Magnetization curves of an Ising model on the hcp lattice, with J₁, J₁′, J₃, J₄ and J₄′

The infinite hcp lattice consists of the integer points (x, y, z) with x − y ≡ 0 mod 3 for even z and x − y ≡ 1 mod 3 for odd z, with metric R² = x² + xy + y² + 2z². Each site has a spin σ = ±1, and H = Σ J σᵢσⱼ, counting each pair once, with couplings labelled by symmetry class.

class | R² | example | pairs per site
1 | 3 | (0,0,0) to (1,1,0), Δz = 0 | 3
1′ | 3 | (0,0,0) to (1,0,1), Δz = ±1 | 3
3 | 8 | (0,0,0) to (0,0,2) | 1
4 | 9 | (0,0,0) to (2,1,1), Δz = ±1 | 6
4′ | 9 | (0,0,0) to (3,0,0), Δz = 0 | 3

Bound the least energy per site E₀ at each magnetization M from 0 to 1, for (J₁, J₁′, J₃, J₄, J₄′) = (6, 5, −4, 1, 5), (12, 7, −2, 1, 1), (10, −8, 7, 7, −10) and (20, 6, −8, 13, −13).

With spatial averages M = ⟨σ⟩ and C = ⟨σᵢσⱼ⟩, the energy per site is E = 3J₁C₁ + 3J₁′C₁′ + J₃C₃ + 6J₄C₄ + 3J₄′C₄′. An inequality that holds in every state of a small cluster can be averaged over all the cluster's symmetry images. That makes it a linear constraint on these moments in any configuration, periodic or not. Below, a, b, c, … are the values on a cluster's sites, in order, and brackets give the classes of their pairs. Coexisting domains of two structures attain the chord between their points (M, E). Kanamori's method proves a chord to be E₀ by writing E minus the chord as a sum of nonnegative terms.

For (6, 5, −4, 1, 5), E = 18C₁ + 15C₁′ − 4C₃ + 6C₄ + 15C₄′. A search of periodic cells suggests these structures, with moments (M, C₁, C₁′, C₃, C₄, C₄′):
I: σ = −1 only where x + y ≡ 0 mod 2 (4-site cell, B19 order); (0, −1/3, −1/3, 1, −1/3, −1/3); E = −22
II: σ = −1 only at (0,0,0), (2,2,0), (1,4,0), (4,0,1), (5,1,1), (0,2,1), with periods (0,0,2), (3,3,0), (−3,6,0) (18-site cell); (1/3, 1/9, −1/3, 1, 1/9, −1/3); E = −34/3
III: σ = −1 only at (0,0,0), (0,2,1), with periods (0,0,2), (2,2,0), (−2,4,0) (8-site cell, D0₁₉ order); (1/2, 0, 0, 1, 0, 0); E = −4
IV: σ = +1 everywhere; (1, 1, 1, 1, 1, 1); E = 50

On the equilateral triangle a (0,0,0), b (3,0,0), c (0,3,0) [all pairs in class 4′], ⟨(a+b+c)²⟩ = 3 + 6C₄′ ≥ 1, as the sum is odd, so L₁ = 1 + 3C₄′ ≥ 0.
On the tetrahedron a (0,0,0), b (0,3,0), c (1,0,1), d (−1,1,1) [cd in class 1; ac, ad in 1′; bc, bd in 4; ab in 4′], ⟨(a+b+c+d−1)²⟩ = 5 − 8M + 2C₁ + 4C₁′ + 4C₄ + 2C₄′ ≥ 1, so L₂ = 2 − 4M + C₁ + 2C₁′ + 2C₄ + C₄′ ≥ 0.
On the rhombus a (0,0,0), b (1,1,0), c (0,−1,1), d (1,0,1) [ab, cd in 1; ac, ad, bd in 1′; bc in 4], ⟨(a+b+c+d−1)²⟩ = 5 − 8M + 4C₁ + 6C₁′ + 2C₄ ≥ 1, so L₃ = 2 − 4M + 2C₁ + 3C₁′ + C₄ ≥ 0.
On the centred triangle a (0,0,0), b (3,0,0), c (1,1,0), d (0,3,0) [ac, bc, cd in 1; ab, ad, bd in 4′], ⟨(a+b+c+d−1)²⟩ = 5 − 8M + 6C₁ + 6C₄′ ≥ 1, so L₄ = 2 − 4M + 3C₁ + 3C₄′ ≥ 0.
Chord I–II is exact, as E − (32M − 22) = 2L₁ + (3/4)L₂ + (9/2)L₃ + (11/4)L₄ + 4(1 − C₃) ≥ 0.
On (0,0,0), (3,0,0) [in class 4′], L₅ = ⟨(1−a)(1−b)⟩ = 1 − 2M + C₄′ ≥ 0.
Chord II–III is exact, as E − (44M − 26) = (3/4)L₂ + (9/2)L₃ + (11/4)L₄ + 6L₅ + 4(1 − C₃) ≥ 0.
On (0,0,0), (2,1,1) [in class 4], L₆ = ⟨(1−a)(1−b)⟩ = 1 − 2M + C₄ ≥ 0.
On (0,0,0), (1,0,1) [in class 1′], L₇ = ⟨(1−a)(1−b)⟩ = 1 − 2M + C₁′ ≥ 0.
On (0,0,0), (1,1,0) [in class 1], L₈ = ⟨(1−a)(1−b)⟩ = 1 − 2M + C₁ ≥ 0.
Chord III–IV is exact, as E − (108M − 58) = 15L₅ + 6L₆ + 15L₇ + 18L₈ + 4(1 − C₃) ≥ 0.

So in a field, with energy E − hM, M = 0 for 0 < h < 32, M = 1/3 for 32 < h < 44, M = 1/2 for 44 < h < 108 and M = 1 for h > 108. A linear program at fixed M also bounds E₀, starting from the range that the one-site moment leaves each term alone (Fréchet's inequalities). The table gives its bound at the M of I, II and III as larger clusters are admitted, and the worst gap there, relative to the 22 by which I beats a random arrangement with the same M, which has E = 0.

M | 0 | 1/3 | 1/2 | gap
each term alone (Fréchet) | −58 | −22 | −4 | 164%
plus L on ≤ 3 sites | −48 | −22 | −4 | 118%
plus L on ≤ 4 sites | −22 | −34/3 | −4 | 0

For (12, 7, −2, 1, 1), E = 36C₁ + 21C₁′ − 2C₃ + 6C₄ + 3C₄′. The candidates are:
I: M = 0, E = −24
III: M = 1/2, E = −2
IV: M = 1, E = 64

On the tetrahedron a (0,0,0), b (1,1,0), c (−1,2,0), d (0,−1,1) [ab, ac, bc in 1; ad in 1′; bd, cd in 4], ⟨(a+b+c+d−1)²⟩ = 5 − 8M + 6C₁ + 2C₁′ + 4C₄ ≥ 1, so L₉ = 2 − 4M + 3C₁ + C₁′ + 2C₄ ≥ 0.
On the regular tetrahedron a (2,−1,0), b (0,0,0), c (1,1,0), d (1,0,1) [ab, ac, bc in 1; ad, bd, cd in 1′], ⟨(a+b+c+d−1)²⟩ = 5 − 8M + 6C₁ + 6C₁′ ≥ 1, so L₁₀ = 2 − 4M + 3C₁ + 3C₁′ ≥ 0.
On the rhombus a (2,−1,0), b (0,0,0), c (3,0,0), d (1,1,0) [ab, ac, ad, bd, cd in 1; bc in 4′], ⟨(a+b+c+d−1)²⟩ = 5 − 8M + 10C₁ + 2C₄′ ≥ 1, so L₁₁ = 2 − 4M + 5C₁ + C₄′ ≥ 0.
Chord I–III is exact, as E − (44M − 24) = (1/2)L₄ + 3L₉ + 6L₁₀ + (3/2)L₁₁ + 2(1 − C₃) ≥ 0.
Chord III–IV is exact, as E − (132M − 68) = 3L₅ + 6L₆ + 21L₇ + 36L₈ + 2(1 − C₃) ≥ 0.
So M = 0 for 0 < h < 44, M = 1/2 for 44 < h < 132 and M = 1 for h > 132. At M = 0 the linear program's bound, with Fréchet's inequalities always kept, drops from −24 to −128/5 without L₉, −136/5 without L₁₀ and −28 without L₁₁. No other single L matters there.

For (10, −8, 7, 7, −10), E = 30C₁ − 24C₁′ + 7C₃ + 42C₄ − 30C₄′. The candidates are:
V: σ = −1 only where 4x + 3z ≡ 0, 1, 2, 3, 4, 5 mod 12 (12-site cell); (0, −1/3, 0, −1, 0, 1); E = −47
VI: σ = −1 only where 3y + z ≡ 0, 1, 4, 5 mod 9 (18-site cell); (1/9, −1/3, −1/27, −7/9, −1/27, 1); E = −415/9
VII: σ = −1 only where y + z ≡ 0 mod 3 (6-site cell); (1/3, −1/3, 1/9, −1/3, 1/9, 1); E = −121/3
VIII: σ = −1 only where 2x − z ≡ 1 mod 6 (6-site cell); (2/3, 1/3, 1/3, 1/3, 1/3, 1); E = −35/3
IV: M = 1, E = 25

On (0,0,0), (0,3,0), (1,0,1) [ac in 1′; bc in 4; ab in 4′], (b+c−a)² ≥ 1 gives L₁₂ = 1 − C₁′ + C₄ − C₄′ ≥ 0.
On (0,0,0), (1,1,0), (−1,2,0) [all pairs in class 1], (a+b+c)² ≥ 1 gives L₁₃ = 1 + 3C₁ ≥ 0.
On the tetrahedron a (1,0,−1), b (0,0,0), c (0,3,0), d (1,0,1) [ab, bd in 1′; ad in 3; ac, cd in 4; bc in 4′], ⟨(a−b+c+d−1)²⟩ = 5 − 4M − 4C₁′ + 2C₃ + 4C₄ − 2C₄′ ≥ 1, so L₁₄ = 2 − 2M − 2C₁′ + C₃ + 2C₄ − C₄′ ≥ 0.
On a (1,0,−1), b (1,1,0), c (2,2,0), d (0,3,0), e (1,0,1) [bc, bd, cd in 1; ab, be in 1′; ae in 3; ac, ad, ce, de in 4], ⟨(a+b+c+d+e)²⟩ = 5 + 6C₁ + 4C₁′ + 2C₃ + 8C₄ ≥ 1, so L₁₅ = 2 + 3C₁ + 2C₁′ + C₃ + 4C₄ ≥ 0.
Chord V–VI is exact, as E − (8M − 47) = 22L₁₂ + 7L₁₃ + 4L₁₄ + 3L₁₅ + 4(1 − C₄′) ≥ 0.
On a (2,−1,0), b (0,0,0), c (1,1,0), d (0,3,0), e (1,0,1), f (−1,1,1), g (0,2,1), add these lines, whose means follow the arrows:
  −(a + c + d + e + f + g) → −6M
  2(ef + eg + fg) + ab + ac + cd → 9C₁
  2dg + ae + ce + cg − (be + bf) → 3C₁′
  2(de + df) + af + ag → 6C₄
  −2bd → −2C₄′
  cf − bg → 0, in a further class 2, with R² = 6
Over 2⁷ states the least sum is −6, so L₁₆ = 6 − 6M + 9C₁ + 3C₁′ + 6C₄ − 2C₄′ ≥ 0.
Chord VI–VII is exact, as E − (26M − 49) = 16L₁₂ + 4L₁₃ + 7L₁₄ + 2L₁₆ + 3(1 − C₄′) ≥ 0.
On the sites of L₂, ⟨(b+c+d−a−1)²⟩ = 5 − 4M + 2C₁ − 4C₁′ + 4C₄ − 2C₄′ ≥ 1, so L₁₇ = 2 − 2M + C₁ − 2C₁′ + 2C₄ − C₄′ ≥ 0.
On the sites of L₁₆, add:
  −3(a + b + c + e + f + g) → −18M
  ab + ac + bc + ef + eg + fg → 6C₁
  2dg + ae + be + bf + ce + cg → 7C₁′
  af + ag → 2C₄
  −2bd → −2C₄′
  cf − bg → 0, in class 2
Over 2⁷ states the least sum is −9, so L₁₈ = 9 − 18M + 6C₁ + 7C₁′ + 2C₄ − 2C₄′ ≥ 0.
Chord VII–VIII is exact, as E − (86M − 69) = 13L₈ + 14L₁₂ + 7L₁₄ + 5L₁₇ + 2L₁₈ ≥ 0.
Chord VIII–IV is exact, as E − (110M − 85) = 18L₆ + 30L₈ + 10L₁₂ + 7L₁₄ + 13(1 − C₄′) ≥ 0.
So M = 0 for 0 < h < 8, M = 1/9 for 8 < h < 26, M = 1/3 for 26 < h < 86, M = 2/3 for 86 < h < 110 and M = 1 for h > 110. At M = 0 the linear program's bound drops from −47 to −163/3 without L₁₂, −261/5 without L₁₃ and −49 without L₁₅. No other single L matters there.

For (20, 6, −8, 13, −13), E = 60C₁ + 18C₁′ − 8C₃ + 78C₄ − 39C₄′. The candidates are:
IX: σ = −1 only where z ≡ 0 mod 2 (2-site cell); (0, 1, −1, 1, −1, 1); E = −83
X: σ = −1 only where 2x + 3z ≡ 0, 2 mod 6 (6-site cell); (1/3, 1/3, −1/3, 1, −1/3, 1); E = −59
XI: σ = −1 only where 2x + 3z ≡ 1 mod 6 (6-site cell); (2/3, 1/3, 1/3, 1, 1/3, 1); E = 5
IV: M = 1, E = 109

On a (0,0,0), b (−1,2,0), c (0,3,0), d (1,0,1), e (−1,1,1), f (2,1,1), add:
  −(b + c + d + f) → −4M
  ab + de → 2C₁
  −(ad + be) − 2ae → −4C₁′
  2(af + bf + cd + ce) → 8C₄
  −2(ac + ef) → −4C₄′
  bd − cf → 0, in class 2
Over 2⁶ states the least sum is −6, so L₁₉ = 3 − 2M + C₁ − 2C₁′ + 4C₄ − 2C₄′ ≥ 0.
On the sites of L₁₆, add:
  −(a + c + d + e + f + g) → −6M
  ab + ac + cd + ef + eg + fg → 6C₁
  2dg + ae + ce + cg → 5C₁′
  af + ag + de + df → 4C₄
  −2bd → −2C₄′
  cf − bg → 0, in class 2
Over 2⁷ states the least sum is −5, so L₂₀ = 5 − 6M + 6C₁ + 5C₁′ + 4C₄ − 2C₄′ ≥ 0.
Chord IX–X is exact, as E − (72M − 83) = (1/3)L₃ + (1/3)L₁₂ + (34/3)L₁₉ + 8L₂₀ + 8(1 − C₃) ≥ 0.
On the sites of L₁₆, add:
  −3(a + c + d + e + f + g) → −18M
  ab + ac + bc + ef + eg + fg → 6C₁
  2dg + ae + ce + cg − (be + bf) → 3C₁′
  2(de + df) + af + ag → 6C₄
  −3bd → −3C₄′
  cf − bg → 0, in class 2
Over 2⁷ states the least sum is −10, so L₂₁ = 10 − 18M + 6C₁ + 3C₁′ + 6C₄ − 3C₄′ ≥ 0.
On a (0,0,0), b (1,1,0), c (−1,2,0), d (0,3,0), e (1,0,1), f (−1,1,1), g (2,1,1), k (0,2,1), add:
  −(a + f) − 2(d + g) − 3(b + c + e + k) → −18M
  2(ac + ef) + bc + bd + ek + gk − (cd + eg) → 6C₁
  be + bk + ck − 2(ae + cf) − 4af → −5C₁′
  4(ag + df) + 3(cg + de) → 14C₄
  −4(ad + fg) → −8C₄′
  ak + bf + ce − 3dg → 0, in class 2
Over 2⁸ states the least sum is −15, so L₂₂ = 15 − 18M + 6C₁ − 5C₁′ + 14C₄ − 8C₄′ ≥ 0.
Chord X–XI is exact, as E − (192M − 123) = 6L₆ + 4L₁₂ + 9L₂₁ + L₂₂ + 8(1 − C₃) ≥ 0.
Chord XI–IV is exact, as E − (312M − 203) = 78L₆ + 18L₇ + 60L₈ + 8(1 − C₃) + 39(1 − C₄′) ≥ 0.
So M = 0 for 0 < h < 72, M = 1/3 for 72 < h < 192, M = 2/3 for 192 < h < 312 and M = 1 for h > 312. At M = 0 the linear program's bound drops from −83 to −429/5 without L₁₉ and −281/3 without L₂₀. No other single L matters there.

The searches whose results were kept took 0.6 s, with candidate clusters and inequalities already listed.